Zero-range trimers of two identical ¹⁶⁸Er bosons and one ⁴⁰K atom

Two identical ¹⁶⁸Er bosons and one ⁴⁰K atom are at rest in the continuum, with orbital angular momentum L = 0. Units are such that ħ²/2m = 5/21 and 1. The ¹⁶⁸Er–⁴⁰K and ¹⁶⁸Er–¹⁶⁸Er pairs have zero-range s-wave forces, which act only while the third particle's wave number q is below Λ = 1. The scattering length is a₁ = −30, −200, −1000, ∞, 1000, 300 or 10 for the first, with a₂ = −50. Enclose the trimers' energies E = −B.

Bounds and ranges are rounded outwards (lower ends down, upper ends up), with λ and each entry of Schur's maximum rounded up. Percentage excesses come from the printed bounds.

Counting levels. Below the dimer threshold, the number of levels under −B equals the number of eigenvalues above 1 of the Skorniakov–Ter-Martirosian kernel K(q, q′) on 0 < q < Λ (Birman–Schwinger). With k = ħ²/2m, a pair ij and its spectator l have kinetic energy κp² + νq², where κ = kᵢ + kⱼ and ν = kₗ + kᵢkⱼ/κ, and d(q) is the pair's inverse scattering amplitude. Passing a particle k from a pair κ to a pair κ′ contributes w/(π sin φ) times the Legendre function Q₀(z) = artanh(1/z), where sin φ = k/√(κκ′) and w counts the exchanges:
¹⁶⁸Er–⁴⁰K has κ = 26/21 and ν ≈ 0.4304, so d₁(q) = √(0.3476q² + (21/26)B) − 1/a₁;
¹⁶⁸Er–¹⁶⁸Er has κ = 10/21 and ν = 47/42, so d₂(q) = √((47/20)q² + (21/10)B) − 1/a₂;
w = 1 and sin φ ≈ 0.8077 give K₁₁ ≈ 0.3941 Q₀[((26/21)q² + (26/21)q′² + B)/(2qq′)]/√(d₁(q) d₁(q′));
w = √2 and sin φ ≈ 0.3101 give K₁₂ ≈ 1.452 Q₀[((10/21)q² + (26/21)q′² + B)/((10/21)qq′)]/√(d₁(q) d₂(q′)).
K is symmetric, and its other blocks vanish. These decimals are rounded, and everything is calculated from the unrounded κ, ν and sin φ.

Scale invariance. At B = 1/a = 0 and without the cut-off, each block multiplies q^(is − 1/2) by 2w sinh(φs)/[s sin 2φ cosh(πs/2)], with q measured in units of √κ. At s = 0 these form the matrix [1.9744, 1.5125; 1.5125, 0], whose top eigenvalue is at most λ = 2.794. It falls to 1 at s₀ ∈ [1.15402, 1.15403], so when every a is infinite there is an Efimov tower, with energy ratios tending to exp(2π/s₀) ≈ 231.5. Since Q₀ is positive and falls as B grows, Schur's test rules out levels below −B if d(q) ≥ λq√(ν/κ) for all q < Λ. Take a₁ = ∞. The worst q is Λ, so B ≤ max of κ(λΛ√(ν/κ) + 1/a)² − νΛ², that is of 2.93 and 7.54.

Sharper tests. A trace of K² or K⁴ below 1 also excludes levels. For two-sided bounds, K is interpolated at n Gauss points on each of about 7 panels (more at shallower depths). Analyticity bounds the error in the Hilbert–Schmidt norm by a δ ∝ 3⁻ⁿ, and no eigenvalue moves by more. For the lowest level:
test | B ≥ | B ≤ | its excess over the best lower bound | time
Schur's test | – | 7.54 | 17546% | <0.01 s
tr K² < 1 | – | 0.0512 | 20% | 0.08 s
tr K⁴ < 1 | – | 0.043016 | 0.67% | 0.09 s
n = 7, δ ≈ 0.059 | 0.025 | 0.056 | 31% | 0.2 s
n = 10, δ ≈ 0.0022 | 0.0423 | 0.0432 | 1.1% | 0.1 s
n = 14, δ ≈ 2.7×10⁻⁵ | 0.042725 | 0.042736 | 0.013% | 0.2 s
n = 19, δ ≈ 1.1×10⁻⁷ | 0.04273042 | 0.04273055 | 0.00030% | 0.2 s
At that level K's largest eigenvalues in size are about 1.000, −0.282, 0.186, 0.041 and −0.036; all but the 1 are slack in the traces. The leading eigenvector is 78% ¹⁶⁸Er–⁴⁰K and 22% ¹⁶⁸Er–¹⁶⁸Er. As the depth below threshold shrinks, the three highest eigenvalues rise (uncertified; the trace runs over all, unrounded):
depth | first | second | third | tr K²
4 | 0.0366 | 0.00019 | 2.2×10⁻⁶ | 0.001439
0.4 | 0.3538 | 0.0215 | 0.00210 | 0.1359
0.04 | 1.019 | 0.1935 | 0.0438 | 1.161
0.004 | 1.560 | 0.5170 | 0.1737 | 2.937
0.0004 | 1.889 | 0.8549 | 0.3667 | 4.775
4×10⁻⁶ | 2.164 | 1.337 | 0.7704 | 7.758
4×10⁻⁸ | 2.229 | 1.584 | 1.089 | 10.00

The spectrum, with n = 19 (14 for the last column) and up to five levels. Depths are measured from the threshold.
a₁ | threshold B | depths of the levels | any other is shallower than
−30 | 0 | [0.03193, 0.03194] | 4×10⁻¹⁰
−200 | 0 | [0.04100, 0.04102]; [3.223×10⁻⁵, 3.224×10⁻⁵] | 4×10⁻¹⁰
−1000 | 0 | [0.04238, 0.04239]; [0.0001069, 0.0001070] | 4×10⁻¹⁰
∞ | 0 | [0.04273, 0.04274]; [0.0001301, 0.0001302]; [1.671×10⁻⁷, 1.672×10⁻⁷] | 4×10⁻¹⁰
1000 | 1.238×10⁻⁶ | [0.04307, 0.04308]; [0.0001538, 0.0001539]; [1.191×10⁻⁶, 1.192×10⁻⁶] | 4×10⁻¹⁰
300 | 1.376×10⁻⁵ | [0.04388, 0.04389]; [0.0002065, 0.0002066]; [2.076×10⁻⁶, 2.077×10⁻⁶] | 1×10⁻⁹
10 | 0.01238 | [0.07257, 0.07258]; [0.0003312, 0.0003313] | 1×10⁻⁶
At a₁ = −30, −200 and −1000 the trimer is Borromean, as no pair binds.